Quantum free energy of a well with threefold symmetry at T = 1/2

With ħ and Boltzmann's constant 1, H = (p_x² + p_y²)/2 + V on the whole plane, and V = (1/4)(x² − y² + (1/2)x)² + (1/4)(2xy − (1/2)y)² + (1/4)(x² + y²)². Bound F = −T ln Z, where Z = tr e^(−H/T).

Bounds are rounded outwards (lower ones down, upper ones up), and the gaps between them come from the printed numbers, unless stated otherwise.

Expanded, V = (1/2)x⁴ + x²y² + (1/2)y⁴ + (1/4)x³ − (3/4)xy² + (1/16)x² + (1/16)y².

Take a Gaussian state centred at 0 with covariances [1/3, 0; 0, 1/3] in position and [6/7, 0; 0, 6/7] in momentum. By Wick, ⟨x⁴⟩ = 1/3, ⟨x²y²⟩ = 1/9, ⟨y⁴⟩ = 1/3, ⟨x³⟩ = 0, ⟨xy²⟩ = 0, ⟨x²⟩ = 1/3 and ⟨y²⟩ = 1/3, so ⟨H⟩ = 6/7 + 1/6 + 1/9 + 1/6 + 1/48 + 1/48 = 677/504. The covariances' product has eigenvalues (n + ½)² = 2/7, 2/7, and those Bose occupations give the entropy S = Σ[(n + 1)ln(n + 1) − n ln n] ≈ 0.3026. Any state has ⟨H⟩ − TS ≥ F (Gibbs–Bogoliubov), so F ≤ 1.1920.

Oscillator states |n,m⟩ of frequencies 5/3 and 5/3 have ⟨H⟩ = (27/100)n² + (9/25)nm + (27/100)m² + (317/240)n + (317/240)m + 1477/1200, whose lowest values are 1.231, 2.822, 2.822, 4.773, 4.953, 4.953. By Peierls's inequality their Boltzmann factors sum to at most Z, so all those with n, m ≤ 17 together give F ≤ 1.1901.

From below, V = (5/8)x² + (5/8)y² − 25/64 + P with P = (1/4)(x² − y² + (1/2)x)² + (1/4)(2xy − (1/2)y)² + (1/4)(x² + y² − 5/4)² ≥ 0. Dropping P lowers every level, and leaves a harmonic well with floor −25/64 and ω² = 5/4, 5/4. The floor plus Σ T ln(2 sinh(ω/2T)), about −0.39063 + 0.50250 + 0.50250, gives F ≥ 0.6143.

Golden–Thompson, tr e^(A+B) ≤ tr e^A e^B, puts F above its classical value: Z ≤ (T/2π) ∫e^(−V/T). The first factor is 0.079577, and interval arithmetic puts the integral at most 2.686, so F ≥ 0.7714.

Jensen's inequality for paths about their centroid (Feynman–Hibbs) smears V with variance 1/(12T) = 1/6 into (1/2)x⁴ + x²y² + (1/2)y⁴ + (1/4)x³ − (3/4)xy² + (35/48)x² + (35/48)y² + 19/144. The same formula then bounds Z from below, with an integral of at least 1.11457, so F ≤ 1.2113.

Another split, picked for its gap in a larger basis, is V = (5/2)x² + (5/2)y² − 25/4 + P with P = (1/4)(x² − y² + (1/2)x)² + (1/4)(2xy − (1/2)y)² + (1/4)(x² + y² − 5)². Now keep P, and let Π project on the harmonic well's states of few quanta. The levels of ΠHΠ bound F from above. Replacing P by the smaller PΠ(ΠPΠ)⁻¹ΠP (Bazley–Fox) bounds it from below, and changes only finitely many harmonic levels, so the rest sum exactly. Gaps are relative to the estimated mean energy above V's minimum, Δ ≈ 1.35.
quanta | states | F ≥ | F ≤ | gap/Δ | time
1 | 3 | −0.243 | 1.303 | 115% | <0.01 s
2 | 6 | 1.003 | 1.179 | 13% | <0.01 s
4 | 15 | 1.1569 | 1.1607 | 0.28% | <0.01 s
6 | 28 | 1.15854 | 1.15891 | 0.027% | 0.01 s
8 | 45 | 1.158670 | 1.158706 | 0.0027% | 0.02 s
12 | 91 | 1.1586826 | 1.1586832 | 4.4×10⁻⁵% | 0.04 s
With 28 states the first levels lie in [1.2052, 1.2055], [2.731, 2.734], [2.731, 2.734], [4.540, 4.544], [4.540, 4.544], [4.738, 4.746]. With the first split, 45 states would leave an unrounded gap of 0.16% of Δ. That split's harmonic bound beats the first row's lower bound.

These are the bounds on F over a range of temperatures, with each simple method's parameters chosen anew.
T | harmonic: F ≥ | classical: F ≥ | 91 states | Gaussian: F ≤ | Peierls: F ≤ | Hibbs: F ≤
1 | −0.034 | 0.492 | [0.764, 0.765] | 0.838 | 0.822 | 0.779
1/2 | 0.614 | 0.771 | [1.158, 1.159] | 1.192 | 1.191 | 1.212
1/4 | 0.740 | 0.649 | [1.204, 1.205] | 1.231 | 1.230 | 1.461
1/8 | 0.749 | 0.457 | [1.205, 1.206] | 1.231 | 1.230 | 2.596